Frustrating spins 1 and 3/2 on a ring of 7 with one edge capped

Sites 1…7 have spin s = 1; site 8 has spin s = 3/2. H = Σ J Sᵢ·Sⱼ over 9 bonds:
J = 2 on 1–7, 2–3, 3–4, 4–5, 5–6, 6–7
J = −1 on 1–8, 2–8
J = x on 1–2
As x rises from 0, bound the first point x* at which the ground state's total spin changes.

Bounds are rounded outwards (lower ones down, upper ones up), and the intercepts and slopes of the states' lines are rounded up. Percentages come from the printed bounds.

Write H = A + xB. For x ≤ 0, Lieb–Mattis applies to the sublattices {1,2,4,6,8} and {3,5,7}, of spins 4×1 + 3/2 = 11/2 and 3×1 = 3, so S = 5/2. Let E be the lowest energy with S = 5/2, and F that of the other 8 sectors. Certified diagonalization (<0.1 s) gives, at x = 0:
S | multiplets | energy ≥ | slope ⟨B⟩ ≤
1/2 | 196 | −15.228 | 0.152
3/2 | 316 | −17.425 | 0.631
5/2 | 329 | −19.646 | 0.750
7/2 | 259 | −17.482 | 0.828
9/2 | 160 | −14.408 | 0.907
11/2 | 77 | −10.244 | 0.948
The 3 sectors left out have energy ≥ −5.028.

Split B into solvable pieces:
  S₁·S₂ ≥ −1×(1 + 1) = −2
So B ≥ −2. By Weyl, F ≥ −17.482 − 2x while E's state at x = 0 gives E ≤ −19.645 + 0.75x, so x* ≥ 2.163/2.75 ≥ 0.786.

E and F are concave, so they lie above their chords and below their states' lines ⟨A⟩ + x⟨B⟩. The spin holds while one of E's lines is under F's chords, and has changed once one of F's lines is under E's chords. A coarse scan first finds the spin changed at x = 1.5, so start there.
x = 1.5: E ≥ −18.801 with line −19.199 + 0.266x, and F ≥ −18.898 (S = 3/2) with line −17.048 − 1.232x.
  −19.199 + 0.266x minus F's chord is −1.717 at 0 and 0.098 at 1.5, so x* ≥ 1.5×1.717/1.815 ≥ 1.419.
  −17.048 − 1.232x minus E's chord is 2.598 at 0 and −0.095 at 1.5, so x* ≤ 1.5×2.598/2.693 ≤ 1.448.
x = 1.43: E ≥ −18.8206 with line −19.2593 + 0.3069x, and F ≥ −18.8119 (S = 3/2) with line −17.0599 − 1.225x.
  [0, 1.43] is safe: at worst, at 1.43, −18.820 < −18.812.
  −19.2593 + 0.3069x minus F's chord is −0.008533 at 1.43 and 0.09905 at 1.5, so x* ≥ 1.43 + 0.07×0.008533/0.107583 ≥ 1.4355.
  −17.0599 − 1.225x minus E's chord is 0.00895 at 1.43 and −0.0964 at 1.5, so x* ≤ 1.43 + 0.07×0.00895/0.10535 ≤ 1.4360.

So 1.4355 ≤ x* ≤ 1.4360. The width is 0.035% of the lower end, and Weyl's bound reached 55% of that end. To first order in x, S = 1/2 would cross at (−15.228 + 19.646)/(0.75 − 0.152) ≈ 7.39. Classical spins start to cant near 1.08. Further diagonalization finds a ground state with S = 3/2 at x = 1.44, 1.5, 2, 3, 5 and 10.